Diffusion coefficient of a generalized exclusion process with up to 3 particles a site

Each site of an infinite chain holds 0 to 3 particles. Strings of adjacent sites change at these rates:
10 ⇌ 01: 4 both ways
11 ⇌ 02: 1/2 forward, 1 back
12 ⇌ 03: 4 forward, 2 back
20 ⇌ 11: 1 forward, 1/2 back
21 ⇌ 12: 3 both ways
22 ⇌ 13: 8 forward, 2 back
30 ⇌ 21: 2 forward, 4 back
31 ⇌ 22: 2 forward, 8 back
32 ⇌ 23: 4 both ways
In equilibrium the sites are independent, and 0, 1, 2, 3 have probabilities 54/77, 18/77, 3/77, 2/77. Particles are conserved, so there is no gap: if nothing else is conserved, hydrodynamics predicts that a wave of small wave number k relaxes at the rate Dk². Bound the Green–Kubo coefficient D.

Bounds are rounded outwards (lower ones down, upper ones up). Percentages come from the printed bounds, and the one after “at least” is rounded down.

The density is 30/77, and the particle number's variance per site is χ = 2796/5929. By the Varadhan–Spohn formula, Dχ is the infimum of ΣPc(d + δG)². The sum is over the forward moves, of probability P, rate c and particle displacement d, and δG is the change in any weighted count G of local patterns. G = 0 gives Dχ ≤ (972/5929)(4) + (324/5929)(1/2) + (54/5929)(4) + (162/5929) + (54/5929)(3) + (9/5929)(8) + (108/5929)(2) + (36/5929)(2) + (6/5929)(4) = 4974/5929, so D ≤ 829/466.

Upper bounds. Let N count a pattern, with * for any site. Scaling one count optimally removes b²/A, where b = ΣPc·d·δG and A = ΣPc·δG². For G = N(13) − N(31), the flux Pc splits by (d, δG) as (1, −2): 0.00023964, (1, −1): 0.020953, (1, 0): 0.76315, (1, 1): 0.054140, (1, 2): 0.00044241. The distinct gains from a pattern of up to 2 sites that contains no 0, alone or less its mirror image:
G | b | A | D ≤
N(12) | 540/41503 | 0.1078 | 1.776
N(13) | 0.01680 | 0.04457 | 1.766
N(23) | 0.002366 | 0.008658 | 1.778
N(12) − N(21) | 0.02602 | 0.2035 | 1.772
N(13) − N(31) | 0.03359 | 0.07782 | 1.749
N(23) − N(32) | 0.004731 | 0.02438 | 1.778
Together, N(13) − N(31), N(12) − N(21) and N(23) − N(32) have A = [[0.07782,−0.01124,−0.008307], [−0.01124,0.2035,0.01129], [−0.008307,0.01129,0.02438]] and b = (0.03359, 0.02602, 0.004731). The weights −A⁻¹b = (−0.483, −0.138, −0.295) remove b·A⁻¹b, and give D ≤ 1.734.

Lower bounds. Take other reversible rates a, of either sign, on the same moves, such that forward minus backward rates in a window equal h(window less its last site) − h(window less its first). Then ΣPa·δG = 0 for every G, and Cauchy–Schwarz gives Dχ ≥ (ΣPad)²/Σ(Pa²/c).
With each rule padded to 2 sites, take a = 15 for 10→01, 2 for 11→02, 24 for 12→03, 4 for 20→11, 13 for 21→12, −12 for 22→13, 12 for 30→21, −3 for 31→22, 8 for 32→23. Then h = 15[1] + 4[2] + 12[3], where brackets test a pattern. So Dχ ≥ (19002/5929)²/(78873/5929), and D ≥ 1.637.

Optimizing over all patterns, or all such rates, within a window:
sites | independent choices of a | D ≥ | D ≤ | seconds
2 | 3 | 1.637 | 1.734 | 0.02
3 | 3 | 1.637 | 1.726 | 0.1
4 | 24 | 1.707 | 1.723 | 1
5 | 78 | 1.709 | – | 1

So 1.709 ≤ D ≤ 1.723, a width of 0.81% of the upper bound. The uncorrelated estimate G = 0 is too high by at least 3.2%. With the same rates at other densities (a on 4 sites, G on 3):
density | bound from G = 0 | D ≥ | D ≤
1518/40853 | 3.720 | 3.719 | 3.720
186/1631 | 3.112 | 3.101 | 3.105
10/7 | 0.9706 | 0.8536 | 0.8846
186/71 | 1.355 | 1.324 | 1.331